Searching for the best lower bound from a fixed number of operators: 4 electrons in 4 orbitals of triplet formyl cyanide with its C3–N bond stretched to 1.35 Å

Triplet formyl cyanide (C₂HNO, SMILES O=CC#N, with its heavy atoms numbered from the left), with its C3–N bond stretched from 1.16 to 1.35 Å. It lies in the xy plane. Bond lengths in Å: C2–C3 1.38. We keep 4 electrons in 4 localized ROHF/cc-pVDZ orbitals of the triplet, and freeze the other 24. Filled in the mean field: 1 = πz(C2–C3). Half filled: 2 = p(O), 3 = pz(C2) − pz(N). Empty: 4 = πz*(C2–C3).

Let a_p and b_p remove an up and a down electron from orbital p, and E_pq = a_p†a_q + b_p†b_q. Then H = Σ h_pq E_pq + ½ Σ (pq|rs) (E_pq E_rs − δ_qr E_ps) is defined by these rounded integrals, with h_pq = h_qp and (pq|rs) = (qp|rs) = (rs|pq). Any others are set to zero. That can drop small repulsion integrals, apart from their mean field, which we add to h. With that and the rounding, this H is only a model of the active space. Energies are in millihartree.
h11 = −1459, h22 = −1402, h33 = −1204, h44 = −1096, h13 = 12, h14 = 35, h34 = −75
(11|11) = 434, (11|22) = 259, (11|33) = 332, (11|44) = 433, (22|22) = 761, (22|33) = 200, (22|44) = 317, (33|33) = 526, (33|44) = 333, (44|44) = 465
(12|12) = 2, (13|13) = 73, (14|14) = 107, (23|23) = 2, (24|24) = 4, (34|34) = 72
(11|13) = 31, (11|14) = −43, (11|34) = 13, (22|13) = 53, (22|14) = 44, (22|34) = 73, (33|13) = −96, (33|14) = −3, (33|34) = −98, (44|13) = 42, (44|14) = −15, (44|34) = 32
(13|14) = 23, (13|34) = 65, (14|34) = 35, (23|24) = 2

E₀ is the lowest energy of this finite-basis H for 4 electrons with total spin 1. ⟨H⟩ is linear in the moments γ_pq = ⟨E_pq⟩ and Γ(pq|rs) = ⟨E_pq E_rs⟩ − δ_qr γ_ps, the spin-free one- and two-electron reduced density matrices (RDMs). As H is real, we can take the state to be real, with γ_pq = γ_qp and Γ(pq|rs) = Γ(rs|pq) = Γ(qp|sr). Minimizing ⟨H⟩ over all values of the moments that meet a chosen set of necessary conditions is a semidefinite program, and gives a lower bound (the variational 2-RDM method, or bootstrap).

Our operators are the excitations E_pq, the triplet excitations M_pq = √6 b_p†a_q, the singlet pairs S_pq = b_q a_p + b_p a_q, the triplet pairs T_pq = √6 a_q a_p, the hole pairs S† and T†, and c_p = √2 a_p and c†. The square roots only clear fractions. Averaging a state over all directions of its spin leaves γ and Γ unchanged, so we always do so, for trial states too. Then γ and Γ determine the averages of our operators' products. Normal ordering gives
⟨E_pq†E_rs⟩ = δ_pr γ_qs + Γ(qp|rs)
⟨M_pq†M_rs⟩ = 3δ_pr γ_qs − Γ(qp|rs) − 2Γ(qs|rp)
⟨S_pq†S_rs⟩ = Γ(pr|qs) + Γ(ps|qr)
⟨T_pq†T_rs⟩ = Γ(pr|qs) − Γ(ps|qr)
For holes, add 2δ_pq w_rs + 2δ_rs w_pq − δ_ps w_rq − δ_rq w_ps to each Γ(pq|rs), where w = δ − γ.

The N-representability conditions that we impose are:
- Sum rules, two for the number of electrons and one for the total spin: R = Σ γ_pp − 4, R_pq = Σ_r Γ(pq|rr) − 3γ_pq and V = Σ Γ(pq|qp) + 4 are zero.
- Box bounds: 0 ≤ γ_pp ≤ 2, 0 ≤ Γ(pp|qq) ≤ 4, and any other γ is within ±1 and Γ within ±2.
- ⟨A†A⟩ ≥ 0 for each single operator A above.
- The square O†O has ⟨O†O⟩ ≥ 0 for every real combination O of the operators in a chosen basis, so that their moment matrix ⟨A†B⟩ is positive semidefinite. It has a block for each type of operator, and the constant 1 counts as type E. Complete blocks give the P (S, T), Q (S†, T†) and G (E, M) conditions.

This H is small enough to diagonalize, so we do that first. To make a trial state, we take the main kets of the exact lowest state, and optimize and round their amplitudes. This trial state, which we don't normalize, gives an upper bound. In its kets, pq creates the singlet pair a_p†b_q† + a_q†b_p†, pp creates a_p†b_p†, and a lone p creates a_p†.
ψ = 50|11 2 3⟩ − 10|13 2 4⟩ − 7|44 2 3⟩ + 6|11 2 4⟩ − 5|14 2 3⟩ − 5|33 1 2⟩ − 2|44 1 2⟩
Its energy is U ≈ −3820.555, and its correlation energy, counted from its first ket, is 36. The orbitals hold 1.90, 1.00, 0.99 and 0.11 electrons. By the gap we mean U minus the lower bound, and by a gain or loss a rise or fall of the lower bound. We also solve with complete blocks beforehand, and use that bound and E₀ to judge our progress and decide when to stop.

We start with the operators that act only within orbitals {1, 4}:
Block E: 1, E11, E14, E41, E44
Block M: M11, M14, M41, M44
Block S: S11, S14, S44
Block S†: S11†, S14†, S44†
Block T: T14
Block T†: T14†
Block c: c1, c4
Block c†: c1†, c4†
The bound is then −6905.

We may add 13 operators, and want the smallest gap. We first choose them greedily. At each step we look for single operators or small groups that would rule out the current minimizer, and shortlist them, mainly by cheap estimates that use ψ. We try each candidate by solving again, and keep the one that raises the bound most per operator. Those that we show or work through are picked afterwards: the winner, and a sample that favours large gains and violations. Choices are made before rounding, and ties or very near ties are broken arbitrarily. Gains, losses and computed bounds follow from the rounded gaps, so a very small gain or loss shows as zero. Moments, matrix entries, weights and other diagnostics are each rounded from unrounded values, so they can disagree in the last digits, or show as zero when small. Numbers are computed in floating point unless they are called proved. Proved bounds are rounded outwards, and the windows between them come from the printed numbers, as do percentages. By the minimizer we mean the optimal moments, taken near their analytic centre if they aren't unique.

The dual solution is a certificate: it writes ⟨H⟩ as the bound plus nonnegative terms, such as weighted squares. A term's slack is its value in ψ, so the slacks add up to the gap and show where the bound, or ψ, falls short. In a tight certificate, an operator's square can therefore have a large weight only if the operator nearly annihilates ψ. A certificate's split into squares isn't unique, so squares that we quote in different places can come from different splits. In tables, O combines the new operators, and perhaps some already in the basis, so that its square has a negative average at the minimizer.

Step 1. The gap is 3084. We try 30 candidates, and show 10.
The off-diagonal moments that lower the minimizer's energy most, relative to ψ, are Γ(13|33) = 2 (−0.09 in ψ; coefficient −192 in ⟨H⟩, counting every term with this moment), Γ(33|34) = 2 (0.03 in ψ; coefficient −196 in ⟨H⟩) and Γ(22|34) = −2 (0.15 in ψ; coefficient 146 in ⟨H⟩).
add | O | ⟨O†O⟩ | in ψ | gain
E13, E43 | E13 + E43 + 0.9 E41 | −10 | 1.8 | 956
E22 | E14 + 0.8 E22 | −2.5 | 0.67 | 186
E31, E34, E43 | E34 + E43 + 0.9 E31 + 0.9 E41 | −20 | 2.4 | 1245
M13 | M13 − M44 | −12 | 0.2 | 319
M31, M33, M34 | M33 + 0.9 M31 + 0.8 M34 | −23 | 6.1 | 1686
M34 | M34 − M44 | −12 | 0.4 | 387
S13 | S44 + 0.9 S13 | −6.3 | 0.80 | 149
S33† | S14† + S33† | −8.0 | 0.02 | 537
T34† | T14† − 0.6 T34† | −2.5 | 0.73 | 168
c3† | c1† − 0.6 c3† | −0.80 | 0.31 | 140
We keep M31, M33 and M34. The new certificate has M33 in the square of M33 − 0.78 M14 + 0.71 M34 + 0.58 M31 + …, with weight 80.

Step 2. The gap is 1398. We try 27 candidates.
Terms with most slack, taking at most one from each block: the square of M31 + 0.85 M34 + 0.81 M33 − 0.29 M14 + … with weight 72 has 419; 130(2 + Γ(13|43)) has 259; 73(2 + Γ(13|13)) has 146.
Off the diagonal, the energy is lowered most by Γ(13|43) = −2 (−0.01 in ψ; coefficient 130 in ⟨H⟩), Γ(33|34) = 1.26 (0.03 in ψ; coefficient −196 in ⟨H⟩) and Γ(13|22) = −2 (−0.13 in ψ; coefficient 106 in ⟨H⟩).
As a check, we then solve for each operator not yet in block E, with these gains: E12 → 0; E13 → 57; E21 → 0; E22 → 71; E23 → 0; E24 → 0; E31 → 69; E32 → 0; E33 → 71; E34 → 227; E42 → 0; E43 → 191.
And for each not yet in block M: M12 → 0; M13 → 405; M21 → 0; M22 → 8; M23 → 0; M24 → 0; M32 → 0; M42 → 0; M43 → 441.
And for each not yet in block S: S12 → 0; S13 → 92; S22 → 12; S23 → 0; S24 → 0; S33 → 548; S34 → 38.
And for each not yet in block S†: S12† → 0; S13† → 29; S22† → 12; S23† → 0; S24† → 0; S33† → 535; S34† → 48.
And for each not yet in block T: T12 → 0; T13 → 84; T23 → 0; T24 → 0; T34 → 0.
And for each not yet in block T†: T12† → 0; T13† → 0; T23† → 0; T24† → 0; T34† → 11.
The best of these is also the best of our candidates. We keep S33, which takes a singlet pair from pz(C2) − pz(N).

Step 3. The gap is 850. We try 26 candidates, and show 9.
Slack in each block or other part of the certificate, leaving out any that rounds to zero: box bounds 231, single operators 17, E 4, M 583, S 12, S† 3.
Terms with most slack: the square of M31 + 0.86 M34 + 0.82 M33 − 0.3 M14 + … with weight 72 has 416; 64(2 − Γ(11|34)) has 112.
(a) The minimizer has Γ(11|34) = 2 (0.26 in ψ; coefficient 26 in ⟨H⟩), Γ(13|41) = −1.07 (−0.14 in ψ; coefficient 46 in ⟨H⟩), Γ(11|33) = 1.48, Γ(11|44) = 0.40, Γ(13|31) = −1.00 and Γ(14|41) = −0.40. For O = T14 − 0.8 T13,
⟨O†O⟩ = [Γ(11|44) − Γ(14|41)] + 0.64[Γ(11|33) − Γ(13|31)] − 1.6[Γ(11|34) − Γ(13|41)] = 0.80 + 1.59 − 4.91 = −2.52, against 1.3 in ψ.
Adding T13 gains 85.
(b) The minimizer has Γ(33|34) = 1.26 (0.03 in ψ; coefficient −196 in ⟨H⟩), γ34 = 1 (0.15 in ψ; coefficient −150 in ⟨H⟩), γ33 = 1, γ44 = 0.52, Γ(33|33) = 0.00 and Γ(34|43) = −0.52. For O = E34 − 0.8 E33,
⟨O†O⟩ = [γ44 + Γ(34|43)] + 0.64[γ33 + Γ(33|33)] − 1.6[γ34 + Γ(33|34)] = 0.00 + 0.64 − 3.62 = −2.98, against 0.49 in ψ.
Adding E33 and E34 gains 482, and separately they gain 71 and 226.
Gains from other candidates: E13, E22 and E43 → 641; E34 → 226; M23 and M24 → 39; M43 → 134; S22 → 16; S22† → 12; S34† → 47.
We keep E33 and E34. The sum E11 + E33 + E44 counts the electrons in πz(C2–C3), pz(C2) − pz(N) and πz*(C2–C3) together, and that number fluctuates much less than its parts: its variance is 0 in ψ, against 0.023 for E33 alone. The new certificate has E33 in the square of E33 + 0.77 E44 + 0.72 E11 − 2.46 + …, with weight 293.

If a square averages to −v at the minimizer, forcing it up to zero should raise the bound by about kv²/2, where k is its stiffness. A new operator often gains more than that, since it allows other squares too. One extra solve gives the stiffness of every square: 1/k = gᵀ(∇²Φ)⁻¹g, where g is the gradient of that average with respect to the independent moments, and Φ = −μ Σ log det is the interior-point solver's barrier, summed over the blocks and scalar inequalities, at the central path's point with μ = gap/200. These estimates can be a poor guide, so we leave them out at steps where box bounds account for much of the gap.

Step 4. The gap is 368. We try 22 candidates, and show 8.
Terms with most slack: the square of M33 + 0.96 M31 + 0.42 M44 − 0.2 M14 + … with weight 48 has 237.
Off the diagonal, the energy is lowered most by Γ(13|22) = −2 (−0.13 in ψ; coefficient 106 in ⟨H⟩), Γ(13|33) = 0.41 (−0.09 in ψ; coefficient −192 in ⟨H⟩) and Γ(22|34) = −0.05 (0.15 in ψ; coefficient 146 in ⟨H⟩).
The minimizer has Γ(13|13) = −0.29 (0.00 in ψ; coefficient 73 in ⟨H⟩), γ11 = 1.91, γ33 = 0.99, Γ(11|11) = 1.85 and Γ(33|33) = 0.05. For O = S11† + S33†,
⟨O†O⟩ = [4 − 4γ11 + 2Γ(11|11)] + [4 − 4γ33 + 2Γ(33|33)] + 4Γ(13|13) = 0.06 + 0.14 − 1.16 = −0.96, against 0.13 in ψ.
Adding S33† would give the enlarged matrix the lowest eigenvalue −0.50, whose eigenvector's square has stiffness 67, which suggests a gain of 8. It gains 9. The new minimizer satisfies this square mainly by moving Γ(13|13) from −0.29 to −0.03.
Other candidates:
add | lowest eigenvector of the enlarged matrix | eigenvalue −v | eigenvector's square in ψ | k | kv²/2 | gain
E13 | 0.7 E13 − 0.6 E33 + 0.2 E11 + 0.4 + … | −0.70 | 0.031 | 1300 | 319 | 251
E31 | 0.5 E31 + 0.4 E34 − 0.3 E11 + 0.7 + … | −0.28 | 0.095 | 480 | 19 | 199
M13 | 0.7 M13 + 0.7 M11 + 0.2 M33 − 0.1 M14 + … | −1.7 | 0.23 | 72 | 104 | 121
S22 | 0.7 S22 + 0.4 S33 + 0.4 S44 + 0.3 S11 | −6.7 | 0.27 | 1.3 | 29 | 16
S13† | 0.7 S13† − 0.7 S11† + … | −1.1 | 0.07 | 120 | 73 | 29
S22† | 0.7 S22† + 0.6 S11† + 0.4 S44† + … | −5.2 | 0.29 | 1.1 | 15 | 12
S34† | 0.7 S14† + 0.5 S11† − 0.4 S34† + 0.07 S44† | −0.32 | 0.15 | 190 | 10 | 22
We keep E13, which moves an electron from pz(C2) − pz(N) to πz(C2–C3). The new certificate has E13 in the square of E33 − 0.71 E13 − 0.14 E14 − 1.3 + …, with weight 204, and its cross terms with E13 supply 41 of the coefficient 46 of Γ(13|41) in ⟨H⟩.

Step 5. The gap is 117.3. We try 22 candidates, and show 8.
Terms with most slack: the square of S33 + 0.58 S11 + 0.58 S44 − 0.37 S14 with weight 31 has 32; the square of M14 − 0.48 M33 − 0.18 M34 + 0.06 M11 + … with weight 65 has 22.
Off the diagonal, the energy is lowered most by Γ(13|33) = 0.36 (−0.09 in ψ; coefficient −192 in ⟨H⟩), Γ(13|13) = −0.75 (0.00 in ψ; coefficient 73 in ⟨H⟩), Γ(14|34) = −0.46 (−0.02 in ψ; coefficient 70 in ⟨H⟩) and Γ(13|34) = −0.43 (−0.31 in ψ; coefficient 130 in ⟨H⟩).
The minimizer has Γ(23|24) = −2 (0.00 in ψ; coefficient 4 in ⟨H⟩), γ22 = 1.00, γ44 = 0.23, Γ(22|33) = 1.04, Γ(22|44) = 0.24, Γ(23|32) = −0.97 and Γ(24|42) = −0.23. For O = M24 − 0.9 M32,
⟨O†O⟩ = [3γ44 − 2Γ(22|44) − Γ(24|42)] + 0.81[3γ22 − 2Γ(22|33) − Γ(23|32)] + 5.4Γ(23|24) = 0.44 + 1.53 − 10.80 = −8.83, against 1.8 in ψ.
Adding M24 and M32 gains 6.8, though neither helps alone.
Other candidates:
add | O | ⟨O†O⟩ | in ψ | gain
E23, E24, E32 | E23 + E24 + E32 | −12 | 0.2 | 19.3
E24, E32, E42 | E24 + E32 + 0.9 E42 | −11 | 0.6 | 23.3
E31 | E13 + 0.9 E31 + 0.9 E34 − 0.5 E33 | −1.3 | 0.88 | 54.4
M24, M32, M42 | M24 − 0.6 M32 − 0.5 M42 | −10 | 1.5 | 13.4
S22 | S22 + S44 | −7.6 | 0.08 | 15.9
S22† | S11† + S22† | −7.7 | 0.07 | 11.9
S33† | S11† + 0.9 S33† | −1.9 | 0.12 | 28.5
We keep E31, which moves an electron from πz(C2–C3) to pz(C2) − pz(N).

Steps 6 to 10, showing only what we keep:
step | gap | add | O | ⟨O†O⟩ | in ψ | gain
6 | 62.9 | E43 | E13 + E14 + 0.6 E43 | −0.33 | 0.13 | 16.4
7 | 46.5 | S22 | S22 + S44 | −7.8 | 0.08 | 16.0
8 | 30.5 | S34 | S22 + S34 | −7.9 | 0.10 | 11.6
9 | 18.94 | M22 | M34 − 0.7 M22 | −3.8 | 1.4 | 6.43
10 | 12.51 | S13 | S33 + 0.8 S44 + 0.4 S13 + 0.3 S11 | −0.13 | 0.12 | 3.14

With 13 operators added, the bound is −3829.93 and the gap is 9.37.

Later choices can make earlier ones redundant, so we next try swaps. We take out each of the added operators in turn, try up to 20 likely others in its place, and list the best of them. For up to seven rounds we make the best swap, unless it gains very little. After the first round, a table may show only the best swap and a random sample of the others.

Swap 1. The gap is 9.37.
Slack by part: single operators 3.8, E 2.4, M 1.9, S 1.3.
take out | gap without it | put in | gap then
E13 | 91.8 | S33† | 65.4
E31 | 40.5 | S33† | 12.43
E33 | 211.5 | E22 | 9.37
E34 | 31.0 | S33† | 24.12
E43 | 15.12 | S33† | 13.79
M22 | 15.88 | S33† | 14.59
M31 | 9.43 | S33† | 8.03
M33 | 11.66 | M13 | 10.21
M34 | 16.03 | M43 | 12.91
S13 | 12.51 | S33† | 9.89
S22 | 33.3 | S22† | 21.32
S33 | 30.5 | S33† | 16.04
S34 | 17.69 | S33† | 16.65
Without M31, the minimizer has Γ(13|13) = −0.127 (0.00 in ψ; coefficient 73 in ⟨H⟩), γ11 = 1.88, γ33 = 0.999, Γ(11|11) = 1.83 and Γ(33|33) = 0.04. For O = S33† + 0.9 S11†,
⟨O†O⟩ = [4 − 4γ33 + 2Γ(33|33)] + 0.81[4 − 4γ11 + 2Γ(11|11)] + 3.6Γ(13|13) = 0.08 + 0.11 − 0.46 = −0.27, against 0.12 in ψ.
We swap M31 for S33†.

Swap 2. The gap is 8.03.
take out | gap without it | put in | gap then
E13 | 117.9 | S13† | 11.53
E31 | 13.65 | S34† | 11.60
E33 | 382 | E22 | 8.03
E34 | 25.95 | S13† | 16.02
E43 | 13.81 | S13† | 11.67
M22 | 14.85 | S34† | 13.40
M33 | 11.65 | M13 | 9.97
M34 | 15.35 | M43 | 11.92
S13 | 11.19 | S34† | 9.01
S22 | 31.9 | S22† | 15.97
S33 | 16.35 | S22† | 12.27
S34 | 16.92 | S34† | 15.48
S33† | 9.43 | S34† | 9.20
These swaps would gain very little, if anything, so we stop.

A greedy search favours the blocks that it has already opened. So for each block that lacks more than 4 operators at the start, we also try filling it first, and using the others only once it stops gaining. In both stages we undo any last steps that gain little per operator. These are the operators picked, with the gap after each:
Block E first: E13 and E43 → 2128; E22 → 1070; E34 → 259.3; E31 → 58.6; E24, E32 and E42 → 34.7; E23 → 28.55; E12 and E21 → 24.39; S33† → 13.26; S33 → 11.09.
Block M first: M31, M33 and M34 → 1398; M43 → 957; M13 → 719; M22 → 709; M12, M23 and M32 → 685; M24 → 614; M42 → 600; E22 and E34 → 254.0.
Block S first: S33 → 2547; S34 → 1731; S13 → 1169; S22 → 1145; E13 and E22 → 244.7; E34 → 70.7; E31 → 35.9; E43 → 19.43; E32 and E42 → 11.48; M33 → 8.25; S33† → 7.63.
Block S† first: S33† → 2547; S13† → 1638; S34† → 1213; S22† → 1189; S23† and S24† → 1146; E22 and E34 → 120.4; E31 → 58.9; S33 → 18.04; S13 → 13.45; S34 → 10.93; M33 → 6.26.
Block T first: T13 and T34 → 2702; S33 → 2156; S34 → 1376; S13 → 768; T13† and T34† → 400; S33† → 350; S13† → 151.0; E22 → 83.4; E34 → 58.0; S22 → 34.4; S34† → 22.64.
Block T† first: T13† and T34† → 2561; S33 → 2028; S34 → 1277; S13 → 567; M34 → 384; S22 → 360; E13 and E22 → 162.8; E34 → 65.2; E31 → 32.0; E43 → 18.67; M22 → 12.15.
We also try a beam search, with a tighter shortlist. It extends each basis by only its most promising candidates, and keeps the best four such bases of each size, counting those with equal gaps as one. It picks these, with the gap after each: E13 → 2661; E22 and E34 → 594; E31 → 222.2; E43 → 58.6; S22†, S33† and S34† → 21.44; M33 → 17.75; M22 and M34 → 10.20; S13 and S33 → 7.49.

We can also work downwards, by completing blocks and then repeatedly dropping the new operators that the certificate needs least, until few enough are left:
blocks completed | new operators | gap with them all | left after pruning | gap
all | 52 | 4.03 | E12, E13, E31, E33, E34, E42, E43, M22, M33, M34, S13, S33†, S34† | 32.6

The best choice that we kept is E22, E31, E34, M33, S13, S33, S34, S13†, S22†, S23†, S24†, S33† and S34†, with a gap of 6.26 against the greedy 9.37. It has 6 operators in common with the greedy choice.

Completing every block, which gives all of P, Q and G, would leave a gap of 4.03. Adding the T1 and T2 conditions as well, ⟨O†O + OO†⟩ ≥ 0 for every cubic O, would leave 0.573.

For a proof in whole numbers, we take the conditions that we chose, and leave out operators or split blocks wherever that loses little. We then search for whole numbers near their sum-of-squares certificate for 10⟨H⟩, by lattice reduction and simulated annealing, having found nothing good enough for 4⟨H⟩. Each Gram matrix Z below is given by its lower triangle. It is positive semidefinite, since in Gaussian elimination every pivot is positive, and so Σ Z_AB ⟨A†B⟩ ≥ 0.

E22: 1944
1: −1710 1644
E14: 751 −649 322
E34: 710 −592 250 296
E11: −176 83 −72 −83 53
E31: 202 −164 70 87 −26 26
E44: −23 −32 −12 −22 29 −8 20
E41: 172 −148 71 60 −17 17 −3 16
Pivots: 1944, 140, 31, 5.6, 0.04, 0.20, 0.14, 0.02

M14: 597
M44: −136 37
M33: −129 30 28
M11: −96 23 21 17
M41: −88 20 19 14 13
Pivots: 597, 6.0, 0.06, 1.0, 0.01

S14: 1522
S34: 76 804
S33: 500 −413 709
S44: 0 158 170 252
S13: −53 179 −20 118 74
S11: −13 39 26 52 26 11
Pivots: 1522, 800, 305, 5.2, 0.08, 0.02

S13†: 1010
S33†: −624 467
S22†: 0 5 414
S11†: −22 156 5 263
S14†: 266 −175 0 −39 208
S34†: 164 −77 10 41 24 36
S44†: 27 10 10 48 0 13 10
Pivots: 1010, 81, 414, 14, 121, 0.04, 0.05

S23†: 316
S24†: 20 2
Pivots: 316, 0.73

Single squares, with |O|² = O†O: 334|E24|² + 316|E12|²
Sum rules: −7364 R + 1768 R11 + 656 R13 − 966 R14 + 1174 R22 + 510 R33 + 2040 R44 − 148 V
Subtract the averages of all these from 10⟨H⟩. For example, these coefficients of 10⟨H⟩ split as follows:
γ34: −1500 = −1184 (E) − 316 (S†)
Γ(11|13): 620 = −52 (E) + 104 (S) − 88 (S†) + 656 (sum rules)
Γ(13|22): 1060 = 404 (E) + 656 (sum rules)
Γ(13|31): 730 = 26 (E) − 84 (M) + 74 (S) + 1010 (S†) − 296 (sum rules)
Γ(13|33): −1920 = −80 (S) − 2496 (S†) + 656 (sum rules)
Γ(13|34): 1300 = 174 (E) + 440 (M) + 358 (S) + 328 (S†)
Γ(14|14): 1070 = 142 (E) + 528 (M) + 208 (S) + 192 (S†)
Γ(14|41): 1070 = 338 (E) − 702 (M) + 1522 (S) + 208 (S†) − 296 (sum rules)
Γ(22|34): 1460 = 1420 (E) + 40 (S†)
The remainder is −38268 − 3γ11 + 2Γ(13|13) + 7Γ(22|22), which by the box bounds is at least −38278.
So E₀ ≥ −38278/10. The computed bound was −3826.82, so this shorter proof gives up 0.98.

With the trial state, we have proved −3827.80 ≤ E₀ ≤ −3820.55, a window of 7.25, or 20% of ψ's correlation energy. Our earlier diagonalization gave E₀ ≈ −3821.13, so the lower bound is off by 6.67 and the upper by 0.58.